Completing the square for H₉⁸⁺ as a nonagon

Nuclei 1–9, each of charge 1, are fixed in order around a regular nonagon of side 0.5 about the origin of the xy plane, with 1 on the x axis. An electron in ℝ³, at distances r₁, …, r₉ from them, has H = −½Δ − 1/r₁ − … − 1/r₉ in atomic units. We bound its ground energy E from below by an inequality that holds point by point.

Bounds are rounded outwards (lower ones down, upper ones up). Gaps, and the percentages of them closed, come from the printed numbers.

For any real vector field F, ‖∇ψ + Fψ‖² ≥ 0 shows that E is at least the infimum of W = V + ½div F − ½|F|², V being H's potential. With unit vectors uᵢ pointing away from the nuclei, div uᵢ = 2/rᵢ. So F = u₁ + u₂ + u₃ + u₄ + u₅ + u₆ + u₇ + u₈ + u₉ cancels V exactly, but reaches |F| = 9 far away and proves only E ≥ −40.5.

The point group D₉h makes all 9 sites equivalent. The distances are
site | to 1–9
1 | 0.5 (×2), 0.940 (×2), 1.27 (×2), 1.44 (×2)

Keep those cusps but let F = Σ fᵢuᵢ weaken with tᵢ = rᵢ/(rᵢ + 0.8). Then V + ½div F = Σ [(fᵢ − Zᵢ)/rᵢ + ½uᵢ·∇fᵢ], Zᵢ being the charges. Tuning the coefficients, and then searching among round ones nearby, gives
f₁ = 1 − 1.8t₁ − 2t₁² + 0.3t₁(t₂+t₉) + 1.2t₁(t₃+t₈) + 0.4t₁(t₄+t₇) − 0.3t₁(t₅+t₆),
and the others by symmetry. Far away every t is 1, so Σ fᵢ = 9×0.4 = 3.6 and W = −6.48. At some nearer points, in floating point, with W from the two rounded columns before it:
point | all tᵢ | all fᵢ | V + ½div F | ½F² | W
centroid | 0.48 0.48 0.48 0.48 0.48 0.48 0.48 0.48 0.48 | 0.41 0.41 0.41 0.41 0.41 0.41 0.41 0.41 0.41 | −9.802 | 0.000 | −9.802
midway 1–2 | 0.24 0.24 0.47 0.58 0.62 0.64 0.62 0.58 0.47 | 0.83 0.83 0.35 0.11 0.21 0.30 0.21 0.11 0.35 | −8.542 | 0.713 | −9.255
midway 1–3 | 0.37 0.18 0.37 0.51 0.58 0.61 0.61 0.58 0.51 | 0.59 0.89 0.59 0.22 0.18 0.29 0.29 0.18 0.22 | −9.397 | 0.017 | −9.414
midway 1–4 | 0.44 0.34 0.34 0.44 0.52 0.56 0.58 0.56 0.52 | 0.44 0.66 0.66 0.44 0.28 0.28 0.30 0.28 0.28 | −9.751 | 0.002 | −9.753
midway 1–5 | 0.47 0.44 0.43 0.44 0.47 0.50 0.52 0.52 0.50 | 0.41 0.47 0.50 0.47 0.41 0.37 0.35 0.35 0.37 | −9.806 | 4×10⁻⁶ | −9.806
At a nucleus W stays finite, but can depend on the direction of approach: −9.28 ± 0.65 at 1. The lowest value that a search finds is −9.991, at the distances 0.064, 0.53, 0.98, 1.3, 1.5, 1.5, 1.3, 0.98, 0.53 from the nuclei. Points prove nothing between them, so interval arithmetic covers space, up to symmetry, with about 10000 boxes, and proves W ≥ −10 in all of them and beyond. Hence E ≥ −10.

W is concave in the coefficients, so tuning them is a convex problem. The proved floors below come from unrounded coefficients, tuned with a penalty on their size and a margin far away to spare boxes; the last column is the optimum without those, on sample points and uncertified. If ten million boxes give no proof, the penalty is raised, and the table counts only the last try. Gaps are measured from the top of −9.5408 ≤ E ≤ −9.5396, which 20 Sturmian shells give in 1.3 s.
terms in fᵢ | coefficients | E ≥ | gap/(−E) | boxes | time | optimum
tᵢ | 1 | −12.7 | 33% | 800 | 0.3 s | −12.6
up to tᵢ² | 2 | −12.1 | 27% | 1000 | 0.4 s | −11.9
up to tᵢ⁴ | 4 | −10.7 | 12% | 7000 | 0.6 s | −10.6
up to tᵢ², tᵢtⱼ | 6 | −9.87 | 3.5% | 200000 | 3.7 s | −9.83
up to tᵢ³, tᵢtⱼ | 7 | −9.609 | 0.73% | 3000000 | 42 s | −9.606
up to tᵢ⁴, tᵢtⱼ, tᵢ²tⱼ, tᵢtⱼ² | 16 | −9.562 | 0.23% | 8000000 | 121 s | −9.556

From the optimum −11.9, two more powers of tᵢ close 55% of the gap, and the products tᵢtⱼ instead close 88%. In the second row, 97% of the optimum's Lagrange multipliers sit within 0.04 of {1–9}, where W swings over −10.05 ± 1.85 with the direction. With the products that swing is ± 0.68. Leaving out one product and its symmetric partners widens the fourth row's optimal gap by under a fifth for t₁t₂ (0.5 apart), t₁t₃ (0.940 apart), t₁t₄ (1.27 apart) or t₁t₅ (1.44 apart).